Lower bounds from spin-reflection positivity for 2-phenylbutadiene in the Hubbard model

The molecule is C₁₀H₁₀, with the SMILES C=CC(=C)c1ccccc1. Its 10 carbons, numbered in that order, have one π orbital each, and the 10 bonds are 1–2–3–4, 5–6–7–8–9–10, 3–5 and 5–10. The Hamiltonian is H = −Σ tᵢⱼhᵢⱼ + U Σ nᵢ↑nᵢ↓, where hᵢⱼ = Σσ (c†ᵢσ cⱼσ + h.c.) hops along a bond. The hopping tᵢⱼ is 1.1 on 1–2 and 3–4, 0.9 on 2–3 and 3–5, and 1 on the other bonds, with U = 3.

E(M) is the lowest energy of this finite lattice model with 10 π electrons and Sᶻ = M, that is, with total spin at least M. We certify these energies and the spin gap.

Bounds are rounded outwards (lower ones down, upper ones up), unless marked ≈. Differences and percentages come from the printed numbers, and errors marked < are rounded up.

Atoms 1, 3, 6, 8 and 10 form one sublattice, against five in the other, and we start from half the difference, M = 0. Exchange particles and holes for the down spins, with a sign on one sublattice. A state becomes a 252×252 matrix W, indexed by the occupations a of five up electrons and b of five down holes. H acts as L(W) = TW + WT + D∘W, where T is the spinless hopping, ∘ multiplies entries, and D(a, b) = 15 − 3a·b. The cross term is minus a Gram matrix.

Replacing a Hermitian W by |W| can't raise that term and changes no other, so some lowest state has W₀ ⪰ 0 (Lieb). If W ≻ 0 and L(W) ⪰ eW, then E(0) tr(W₀W) = tr(W₀L(W)) ≥ e tr(W₀W). This matrix form of Barta's bound needs only 252×252 factorizations for 63,504 amplitudes. The Hückel levels are ±2.175, ±1.679, ±1.041, ±1 and ±0.636. W = 1 has L(W) = 2T, so the lowest five give e ≈ 2×(−6.531) = −13.062. The best determinant found gives −5.99493 and a converged Lanczos vector −7.27167. Errors below are measured from the latter, as shares of the correlation energy between the two, 1.27674.

The matrix exp(−βT) is a projected spin-density-wave state, and multiplying its entries by exp(−gD), a Gutzwiller factor, keeps it positive. With tr W² = 1 and δ = 10⁻⁷ added to the diagonal, the largest e and the Rayleigh quotient bracket E(0) (a dash is below −100):

β | g = 0 | g = 0.05 | g = 0.1 | g = 0.2 | g = 0.3
0.3 | [−9.1, −4.7] | [−9.5, −4.3] | [−9.9, −3.9] | [−10.5, −3.1] | [−11.1, −2.4]
0.5 | [−9.8, −6.0] | [−8.21, −5.7] | [−8.7, −5.4] | [−9.4, −4.6] | [−10.1, −3.7]
0.7 | [−35, −6.39] | [−11.9, −6.45] | [−7.88, −6.32] | [−8.7, −5.6] | [−9.5, −4.7]
1.5 | [–, −5.9] | [−49, −6.62] | [−20, −7.01] | [−8.6, −7.10] | [−8.9, −6.51]
3 | [–, −5.6] | [−70, −6.33] | [−32, −6.82] | [−21, −7.15] | [−15.2, −6.74]
10 | [–, −5.5] | [–, −6.29] | [–, −6.79] | [–, −7.13] | [–, −6.74]

The best lower bound here, at β = 0.7 and g = 0.1, errs by 48%, and the best upper bound, at β = 3 and g = 0.2, by 9.5%. The latter state's own lower bound is worse than that of W = 1. Lanczos vectors grown from W = 1 needn't be positive, so δ is tuned for their lower bounds.

steps | least eigenvalue of W | δ | E(0) ≥ | error | E(0) ≤ | error
4 | −0.04 | 0.1 | −9.13 | 146% | −5.858 | 111%
8 | −0.01 | 0.1 | −8.65 | 108% | −7.182 | 7.0%
12 | −5×10⁻⁴ | 0.01 | −8.84 | 123% | −7.2703 | 0.11%
16 | −2×10⁻⁴ | 0.001 | −8.39 | 88% | −7.27165 | 0.0016%
24 | −8×10⁻⁷ | 10⁻⁵ | −7.289 | 1.4% | −7.27167 | <0.0008%

After 61 Lanczos steps, W's eigenvalues begin 0.832, 0.288, 0.256, 0.209 and 0.140. With δ = 10⁻⁹ it proves −7.27168 ≤ E(0) ≤ −7.27167, in 0.4 s. Other sectors go the same way.

M | size of W | free electrons | E(M) ≥ | E(M) ≤ | E(M) − E(M − 1)
0 | 252 | −13.062 | −7.2717 | −7.2716 | –
1 | 210 | −11.790 | −6.4897 | −6.4896 | [0.7819, 0.7821]
2 | 120 | −9.790 | −5.4389 | −5.4388 | [1.0507, 1.0509]
3 | 45 | −7.708 | −4.1073 | −4.1072 | [1.3315, 1.3317]
4 | 10 | −4.350 | −2.3058 | −2.3057 | [1.8014, 1.8016]
5 | 1 | 0.000 | 0.0000 | 0.0000 | [2.3057, 2.3058]

So the ground state is a singlet, and the lowest state of higher spin is 0.7819 to 0.7821 above it, against 1.272 for free electrons.